Casimir inequalities for a spin-(1, 1, ½, ½) Heisenberg strip with four sites, one square, three pentagons and one pendant spin per cell

Each cell n ∈ ℤ has spins aₙ, bₙ, cₙ and dₙ of lengths 1, 1, ½ and ½ (ħ = 1), and

H = Σₙ [aₙ·bₙ + aₙ·dₙ + cₙ·aₙ₊₁ + cₙ·cₙ₊₁ + dₙ·dₙ₊₁ + dₙ·cₙ₊₁].

Bound the ground-state energy per cell, e, in exact rationals by adding angular momenta.

Bounds and percentage ranges are rounded outwards (lower ends down, upper ends up), but a fraction's decimal after ≈ is rounded to the nearest. The gap and percentages come from the printed bounds.

Averaged over n, let x = ⟨aₙ·bₙ⟩, y = ⟨aₙ·dₙ + cₙ·aₙ₊₁⟩/2, z = ⟨cₙ·cₙ₊₁ + dₙ·dₙ₊₁⟩/2 and u = ⟨dₙ·cₙ₊₁⟩, so that e = x + 2y + 2z + u. A block here is two groups of spins, with one coupling inside each and one between them. The pairs in a group of total length A add up to [A(A + 1) − Σs(s + 1)]/2, and groups of lengths A ≥ B have a scalar product in [−B(A + 1), AB]. A block's lowest level, averaged over its images under the lattice's symmetries, is a linear inequality on the means, and a linear program combines these.

Single bonds give x ≥ −2, y ≥ −1, z ≥ −3/4 and u ≥ −3/4, so e ≥ −2 − 2 − 3/2 − 3/4 = −25/4 = −6.25.

Blocks of three spins:
- a₁·(b₁ + d₁) ≥ −1×(3/2 + 1), so x + y ≥ −5/2 (the last optimum had −3).
- c₂·(d₁ + a₃) ≥ −½×(3/2 + 1), so y + u ≥ −5/4 (was −7/4).
- c₂·(c₁ + c₃) ≥ −½×(1 + 1), so z ≥ −1/2 (was −3/4).
Then e = (x + y) + (y + u) + 2z ≥ −5/2 − 5/4 − 1 = −19/4 = −4.75. An optimal point is x = −7/4, y = −3/4, z = −1/2, u = −1/2.

Blocks of four spins:
- a₂·(c₁ + b₂ + d₂) ≥ −1×(2 + 1), so x + 2y ≥ −3 (was −13/4).
- c₂·(c₁ + d₁ + c₃) ≥ −½×(3/2 + 1), so 2z + u ≥ −5/4 (was −3/2).
Then e = (x + 2y) + (2z + u) ≥ −3 − 5/4 = −17/4 = −4.25. An optimal point is x = −2, y = −1/2, z = −1/4, u = −3/4. Such blocks of five or six gain nothing in x, y, z and u alone.

Bring in the uncoupled p = ⟨cₙ·dₙ⟩, q = ⟨bₙ·dₙ + cₙ·bₙ₊₁⟩/2 and r = ⟨cₙ·dₙ₊₁⟩, which must cancel in the end:
- With c₁ + b₂ + d₂ of length 0, 1 or 2, 2 a₂·(c₁ + b₂ + d₂) + c₁·b₂ + c₁·d₂ + b₂·d₂ is at least 0 − 7/4 = −7/4, −4 − 3/4 = −19/4 or −6 + 5/4 = −19/4, so 2x + 4y + 2q + r ≥ −19/4.
- (c₁ + d₁ + c₂)² ≥ 3/4 (spin ½ or more) puts its three pairs' sum at or above (3/4 − 3×3/4)/2, so z + u + p ≥ −3/4.
- With d₁ + d₂ of length 0 or 1, −2 c₁·(d₁ + d₂) + d₁·d₂ is at least 0 − 3/4 = −3/4 or −1 + 1/4 = −3/4, so z − 2p − 2r ≥ −3/4.
- With c₁ + d₂ of length 0 or 1, −b₂·(c₁ + d₂) + c₁·d₂ is at least 0 − 3/4 = −3/4 or −1 + 1/4 = −3/4, so −2q + r ≥ −3/4.
Then e = (1/2)(2x + 4y + 2q + r) + (1/2)z + (z + u + p) + (1/2)(z − 2p − 2r) + (1/2)(−2q + r) ≥ −19/8 − 1/4 − 3/4 − 3/8 − 3/8 = −33/8 = −4.125. An optimal point is x = −2, y = −1/2, z = −1/2, u = −1/8, p = −1/8, q = 1/2, r = 1/4.

All two-group blocks of up to six among nine consecutive spins (ordered a₁, b₁, c₁, d₁, a₂, …), with 21 unknowns, give e ≥ −3.9970 from 14 inequalities, a separate certificate that is not printed. The uncoupled p, q and r were picked with hindsight, by trying subsets of the means in this program's certificate.

From above, take products of blocks in which two groups at full length are coupled to their least total spin. The projection theorem gives the moments, and a bond between blocks has their product. Periods of 1 and 2 cells were searched.
- Single spins, repeated every two cells: point a₁, c₁, b₂, d₂ up and b₁, d₁, a₂, c₂ down. Then x = −1, y = −1/2, z = −1/4 and u = 1/4, so e ≤ −9/4 = −2.25.
- Pairs, repeated every cell: couple a₁ with b₁ to a singlet, so that ⟨a₁·b₁⟩ = −2; couple d₁ with c₂ to a singlet, so that ⟨d₁·c₂⟩ = −3/4. Then x = −2, y = 0, z = 0 and u = −3/4, so e ≤ −11/4 = −2.75.
- Up to five spins, repeated every two cells: couple c₁ + b₂ + d₂ (spin 2) with a₂ to total spin 1, pointing down, so that, for example, ⟨a₂·b₂⟩ = −3/2, ⟨c₁·a₂⟩ = −3/4, ⟨bᶻ₂⟩ = −3/4, ⟨cᶻ₁⟩ = −3/8 and ⟨aᶻ₂⟩ = 1/2; likewise c₂ + b₃ + d₃ with a₃, pointing up. Then x = −3/2, y = −3/4, z = −9/64 and u = 9/64, so e ≤ −201/64 ≈ −3.1406.

Numerically, locally translation-invariant density matrices on 9 spins certify e ≥ −3.760 (1 s for the best cluster tried), and a matrix-product state of bond dimension 32 certifies e ≤ −3.551 (2 s). The gap between the rational bounds −3.9970 (from all two-group blocks) and −201/64 is 0.856, about 24% of |e| ≈ 3.551. By the numerical bounds, the rational lower bound's own error is 27 to 53% of that gap.

The matrix-product state has x = −1.780, y = −0.467, z = −0.237, u = −0.364, p = 0.082, q = 0.361 and r = 0.064 (uncertified). Its excess over −33/8, which includes its own error, is the sum of each inequality's slack times its multiplier:

inequality | slack | multiplier | product
2x + 4y + 2q + r ≥ −19/4 | 0.108 | 1/2 | 0.054
z ≥ −1/2 | 0.263 | 1/2 | 0.132
z + u + p ≥ −3/4 | 0.231 | 1 | 0.231
z − 2p − 2r ≥ −3/4 | 0.221 | 1/2 | 0.111
−2q + r ≥ −3/4 | 0.092 | 1/2 | 0.046

These products, from the rounded means, add up to 0.574.

With coupling J on the u bonds, e = x + 2y + 2z + Ju. Leaving out the uncoupled pairs, the inequalities above give:

J | optimal x, y, z, u | e ≥
0 to 1 | −2, −1/2, −1/2, −1/4 | −4 − (1/4)J
1 to 4 | −2, −1/2, −1/4, −3/4 | −7/2 − (3/4)J